Casimir inequalities for the spin-(½, 1, 1, 1, 1) Heisenberg chain of corner-sharing hexagons

Each cell n ∈ ℤ has spins aₙ, bₙ, cₙ, dₙ and fₙ of lengths ½, 1, 1, 1 and 1 (ħ = 1), and

H = Σₙ [4 (aₙ·bₙ + aₙ·cₙ + dₙ·aₙ₊₁ + fₙ·aₙ₊₁) + bₙ·dₙ + cₙ·fₙ].

Bound the ground-state energy per cell, e, in exact rationals by adding angular momenta.

Bounds and percentage ranges are rounded outwards (lower ends down, upper ends up), but a fraction's decimal after ≈ is rounded to the nearest. The gap and percentages come from the printed bounds.

Averaged over n, let x = ⟨aₙ·bₙ + aₙ·cₙ + dₙ·aₙ₊₁ + fₙ·aₙ₊₁⟩/4 and y = ⟨bₙ·dₙ + cₙ·fₙ⟩/2, so that e = 16x + 2y. A block here is two groups of spins, with one coupling inside each and one between them. The pairs in a group of total length A add up to [A(A + 1) − Σs(s + 1)]/2, and groups of lengths A ≥ B have a scalar product in [−B(A + 1), AB]. A block's lowest level, averaged over its images under the lattice's symmetries, is a linear inequality on the means, and a linear program combines these.

Single bonds give x ≥ −1 and y ≥ −2, so e ≥ −16 − 4 = −20.

Blocks of three spins:
- a₁·(b₁ + c₁) ≥ −½×(2 + 1), so x ≥ −3/4 (the last optimum had −1).
- b₁·(a₁ + d₁) ≥ −1×(3/2 + 1), so x + y ≥ −5/2 (was −3).
Then e = 14x + 2(x + y) ≥ −21/2 − 5 = −31/2 = −15.5. An optimal point is x = −3/4, y = −7/4.

Blocks of four spins:
- a₂·(d₁ + f₁ + b₂) ≥ −½×(3 + 1), so x ≥ −2/3 (was −3/4).
Then e = 14x + 2(x + y) ≥ −28/3 − 5 = −43/3 ≈ −14.3333. An optimal point is x = −2/3, y = −11/6.

Blocks of five spins:
- a₂·(d₁ + f₁ + b₂ + c₂) ≥ −½×(4 + 1), so x ≥ −5/8 (was −2/3).
Then e = 14x + 2(x + y) ≥ −35/4 − 5 = −55/4 = −13.75. An optimal point is x = −5/8, y = −15/8. Such blocks of six gain nothing in x and y alone.

All two-group blocks of up to six among seven consecutive spins (ordered a₁, b₁, c₁, d₁, f₁, a₂, …), with 12 unknowns, stay at −55/4.

From above, take products of blocks in which two groups at full length are coupled to their least total spin. The projection theorem gives the moments, and a bond between blocks has their product. Periods of 1 and 2 cells were searched.
- Single spins, repeated every two cells: point a₁, d₁, f₁, b₂, c₂ up and b₁, c₁, a₂, d₂, f₂ down. Then x = −1/2 and y = −1, so e ≤ −10.
- Pairs: nothing lower was found.
- Up to five spins, repeated every two cells: couple d₁ + f₁ + b₂ + c₂ (spin 4) with a₂ to total spin 7/2, pointing down, so that, for example, ⟨d₁·a₂⟩ = −5/8, ⟨dᶻ₁⟩ = −35/36 and ⟨aᶻ₂⟩ = 7/18; likewise d₂ + f₂ + b₃ + c₃ with a₃, pointing up. Then x = −5/8 and y = −1225/1296, so e ≤ −7705/648 ≈ −11.8904.

Numerically, locally translation-invariant density matrices on 8 spins certify e ≥ −12.775 (2 s for the best cluster tried), and a matrix-product state of bond dimension 32 certifies e ≤ −12.549 (2 s). The gap between the rational bounds −55/4 and −7705/648 is 1.86, about 15% of |e| ≈ 12.549. By the numerical bounds, the rational lower bound's own error is 52 to 65% of that gap.

The matrix-product state has x = −0.6046 and y = −1.4379 (uncertified). Its excess over −55/4 is the sum of each inequality's slack times its multiplier:

inequality | slack | multiplier | product
x ≥ −5/8 | 0.0204 | 14 | 0.2856
x + y ≥ −5/2 | 0.4575 | 2 | 0.9150

These products, from the rounded means, add up to 1.2006.

With coupling J on the y bonds, e = 16x + 2Jy. The inequalities above give:

J | optimal x, y | e ≥
0 to 8 | −5/8, −15/8 | −10 − (15/4)J
8 to 16 | −1/2, −2 | −8 − 4J